Cutting a C₁₄H₁₄ cation with one hexagon into fragments: lower bounds in the Hubbard model

The neutral parent is C₁₄H₁₄, with the SMILES [CH2]C(=C)C([CH2])=Cc1cccc(C=C)c1. Its 14 carbons, numbered in that order, have one π orbital each, and the 14 bonds are 1–2–3, 4–5, 6–7–…–13, 2–4, 4–6, 7–14 and 11–14. The Hamiltonian is H = −t Σ hᵢⱼ + U Σ nᵢ↑nᵢ↓, where hᵢⱼ = Σσ (c†ᵢσ cⱼσ + h.c.) hops along a bond. Here t = 1 and U = 2, so energies are in units of t.

We bound E₀, the lowest energy of this finite lattice model with 13 π electrons, using interacting pieces of at most six atoms.

Bounds are rounded outwards (lower ones down, upper ones up), unless marked “about”. Gaps and percentages come from the printed numbers.

From above, the best determinant found gives −11.230 and a matrix-product state of bond dimension 200 gives E₀ ≤ −12.127, with a hopping energy of −16.0. For a lower bound, put xᵢ = nᵢ − 1 and qᵢ = xᵢ²/2. Since Σxᵢ = −1, the on-site terms equal 2Σqᵢ − 1, and any multiple μ(Σxᵢ + 1) can be subtracted. If H is cut into pieces, E₀ is at least the sum of their lowest eigenvalues, each taken over all electron numbers N and spins S (Anderson's bound).

Start with the bonds. Each term is shared equally among those of the 14 pieces that contain it. Here μ = −1.8, which leaves a constant of 0.8. Like pieces share a row.

piece | how many | N, S | energy ≥
−h₁₂ + 2q₁ + (2/3)q₂ + 1.8x₁ + 0.6x₂ | 3 | 2, 0 | −1.622
−h₂₄ + (2/3)(q₂ + q₄) + 0.6(x₂ + x₄) | 1 | 2, 0 | −1.695
−h₄₆ + (2/3)q₄ + q₆ + 0.6x₄ + 0.9x₆ | 7 | 2, 0 | −1.641
−h₈₉ + q₈ + q₉ + 0.9(x₈ + x₉) | 2 | 2, 0 | −1.562
−h₁₂,₁₃ + q₁₂ + 2q₁₃ + 0.9x₁₂ + 1.8x₁₃ | 1 | 1, 1/2 | −1.620

So E₀ ≥ 0.8 − 3×1.622 − 1.695 − 7×1.641 − 2×1.562 − 1.620 = −21.992. The pieces' ground states disagree: ⟨q₄⟩ is 0.203 in {4, 6} but 0.217 in {4, 5} (the symmetry-averaged trial state has 0.198). Moving a little of a term to the piece where it contributes the higher energy raises the sum.

The next table tunes the shares, then adds a free-electron piece that spans the whole graph (its minimum is −Σ|one-electron levels|), and then lets overlapping pieces trade terms Sᵢ·Sⱼ, xᵢxⱼ and longer hops that cancel in the sum. Each entry has its own tuned μ. A piece that lies inside a larger one is dropped. A linking piece is a bond that those rings miss, with its neighbours if that makes at most six.

pieces | how many | atoms in each | equal | tuned | free piece | trades | gap/hopping energy | seconds
bonds | 14 | 2 | −21.892 | −21.645 | −15.299 | −15.299 | 20% | 2.0
stars (an atom and its neighbours) | 10 | 3–4 | −14.186 | −13.115 | −13.098 | −13.012 | 5.5% | 5.1
connected triples | 18 | 3 | −15.770 | −15.062 | −13.961 | −13.822 | 11% | 5.3
hexagons with linking pieces | 5 | 5–6 | −13.517 | −12.675 | −12.674 | −12.501 | 2.3% | 22
connected sets of four | 24 | 4 | −15.759 | −13.048 | −13.037 | −12.801 | 4.2% | 20
bonds with all their neighbours | 10 | 4–6 | −14.173 | −12.841 | −12.831 | −12.515 | 2.4% | 17

For the hexagons with linking pieces, the three steps remove 61%, 0.1% and 12% of the equal shares' gap. Without the free piece, the tuned bonds do worse than simply dropping U, which gives about −16.99.

Here is a whole certificate on the hexagons with linking pieces, with the shares from the column “tuned” rounded. Here μ = −0.55, which leaves a constant of −0.45. One piece is left with no terms. A piece's slack is its mean in the trial state less its bound.

piece | copies | N, S | energy ≥ | slack
−(h₁₂ + h₂₃ + h₂₄ + h₄₅) − 0.8h₄₆ + 2(q₁ + q₂ + q₃ + q₅) + 1.95q₄ + 0.7q₆ + 0.55(x₁ + x₂ + x₃ + x₅) + 0.45x₄ + 0.2x₆ | 1 | 5, 1/2 | −3.927 | 0.070
−0.2h₄₆ − h₆₇ − 0.65h₇₈ − 0.75h₇,₁₄ + 0.05q₄ + 1.3q₆ + 1.8q₇ + 0.1q₈ + 0.3q₁₄ + 0.1x₄ + 0.35x₆ + 0.25x₇ + 0.05(x₈ + x₁₄) | 1 | 4, 0 | −2.375 | 0.228
−0.35h₇₈ − 0.25h₇,₁₄ − (h₈₉ + h₉,₁₀) − 0.4h₁₀,₁₁ − 0.3h₁₁,₁₄ + 0.2q₇ + 1.9q₈ + 2q₉ + 1.75q₁₀ + 0.25q₁₁ + q₁₄ + 0.3x₇ + 0.5(x₈ + x₁₀) + 0.55x₉ + 0.35(x₁₁ + x₁₄) | 1 | 5, 1/2 | −2.963 | 0.143
−0.6h₁₀,₁₁ − (h₁₁,₁₂ + h₁₂,₁₃) − 0.7h₁₁,₁₄ + 0.25q₁₀ + 1.75q₁₁ + 2(q₁₂ + q₁₃) + 0.7q₁₄ + 0.05x₁₀ + 0.2x₁₁ + 0.55(x₁₂ + x₁₃) + 0.15x₁₄ | 1 | 5, 1/2 | −2.996 | 0.142

So E₀ ≥ −0.45 − 3.927 − 2.375 − 2.963 − 2.996 = −12.711. The slacks add up to 0.583, which is this certificate's gap up to rounding, and 39% of that lies in the piece on {4, 6, 7, 8, 14}. The best entry in the table of all the cuts gives −12.501 ≤ E₀ ≤ −12.127.